A spin-4 Bose gas with collision energies 0, 3, 9, 8, 4: bounds for all particle numbers

N bosons of spin f = 4 share one spatial mode, so each has 9 states. With n_F the number of pairs of total spin F = 0, 2, 4, 6, 8,
H = 3 n₂ + 9 n₄ + 8 n₆ + 4 n₈.
Bound the ground-state energy E_N for every N, and the energy per pair e = lim 2E_N/N².

Bounds are rounded outwards (lower ones down, upper ones up), and the certificate's constant and x_F terms down. Gaps and percentages come from the printed numbers.

The energy per pair is linear in the fractions x_F of pairs with each F, and any condensate bounds it from above. In one Zeeman state the x_F are squared Clebsch–Gordan coefficients, and the energies are about 4 for |4⟩, 5.867 for |3⟩, 6.592 for |2⟩, 5.531 for |1⟩ and 5.029 for |0⟩. The lowest has x = (0, 0, 0, 0, 1). Among all superpositions of two Zeeman states, the following have the two lowest interior minima. The state √p |4⟩ + √(1 − p) |−4⟩ has 4 p² + 4 (1 − p)² + (46192/6435) p(1 − p), which is 24418/6435 ≤ 3.795 at p = 1/2. The state √p |1⟩ + √(1 − p) |−1⟩ has at most (1510/273) p² + (1510/273) (1 − p)² + 6.6225 p(1 − p), which is at most 4.422 at p = 1/2. A search over all 9 amplitudes finds nothing below the best of these, so e ≤ 3.795, with x ≈ (0.111, 0.283, 0.098, 0.008, 0.500).

For k = 1, …, 8, the rank-k multipole's square, N + 2 Σ R_k(F) n_F with the 6j symbol R_k(F) = 9{4 4 F; 4 4 k}, isn't negative. So G_k = Σ R_k(F) x_F ≥ −1/(N − 1), which tends to 0. Minimizing over the x_F under such conditions bounds e from below. Start from e ≥ 0 at x₀ = 1, and each time impose the violated one that gains most. Bounds come from the unrounded minima.
1. G₃ = (−770 x₀ − 167 x₂ + 365 x₄ − 119 x₆ + 196 x₈)/770 is −1 there. Imposing G₃ ≥ 0 gives e ≥ 3.188, at x₀ = 14/69 and x₈ = 55/69. In its place, G₇ (which was −1.0) would give 2.391, G₁ (which was −1.0) would give 2.222 and G₅ (which was −1.0) would give 2.095.
2. G₇ = (−1430 x₀ + 364 x₂ + 560 x₄ + 76 x₆ + x₈)/1430 is −0.202 there. Imposing G₇ ≥ 0 gives e ≥ 3.350, at x₀ ≈ 0.0822, x₂ ≈ 0.3212 and x₈ ≈ 0.5966. In its place, G₅ (which was −0.18) would give 3.303.
3. G₆ = (2860 x₀ − 1469 x₂ + 1030 x₄ + 601 x₆ + 16 x₈)/2860 is −0.079 there. Imposing G₆ ≥ 0 gives e ≥ 3.743, at x₀ = 1/9, x₂ = 200/693, x₄ = 2/21 and x₈ = 50/99.
All 8 now hold. As Σ x_F = 1,
3 x₂ + 9 x₄ + 8 x₆ + 4 x₈ ≥ 3.7429 + 0.8789 G₃ + 7.811 G₇ + 4.947 G₆ + 2.9382 x₆,
so for every N, 3.7429 N(N − 1) − 13.6369 N ≤ 2E_N ≤ (24418/6435) N(N − 1). This certificate is rounded. The unrounded one, which isn't printed, proves the stronger 3.743.

Unrounded, the best condensate has G₁ = 0, G₂ ≈ 0.51, G₃ = 0, G₄ ≈ 0.098, G₅ = 0, G₆ ≈ 0.0056, G₇ = 0, G₈ ≈ 0.26. With its energy rounded up to 3.795, the excess of 0.0521 over 3.7429 comes from the certificate's terms (multiplier times value in the unrounded state), led by 4.947·0.00559 for G₆ (53%) and 2.9382·0.00808 for x₆ (46%). The other 1% is rounding.

Any q of the bosons have at least the q-particle ground energy, so that energy per pair also bounds e. It can be taken for the plain H, or after subtracting the best multiples of the G_k.
q | levels | e ≥, plain | e ≥, with G_k | gap | time
2 | 5 | 0.000 | 3.743 | 2.4% | <1 ms
3 | 13 | 2.632 | 3.744 | 2.4% | 0.1 s
4 | 33 | 2.632 | 3.748 | 2.2% | 0.3 s
6 | 151 | 3.124 | 3.753 | 1.9% | 0.5 s
8 | 526 | 3.325 | 3.757 | 1.8% | 2 s
Gaps are shares of 268/45 − 3.795, the gain over the mean pair energy. So 3.757 ≤ e ≤ 3.795, with the lower bound from the row q = 8, whose own certificate isn't printed. With the energy capped at that upper bound, the linear program proves that the optimal condensate has 0.084 ≤ x₀ and a spin per boson, √(20 G₁), of at most 1.94.

At finite N, the bounds on E_N are:
N | ≥ (same certificate) | ≥ (linear program at this N) | ≤ (diagonalization) | ≤ (condensate)
6 | 15.2 | 40.2 | 46.9 | 57.0
8 | 50.2 | 80.4 | 93.2 | 106.3
9 | 73.3 | 105.5 | 123.7 | 136.7
12 | 165.2 | 201.0 | 231.2 | 250.5
16 | 340.0 | 375.2 | 429.9 | 455.4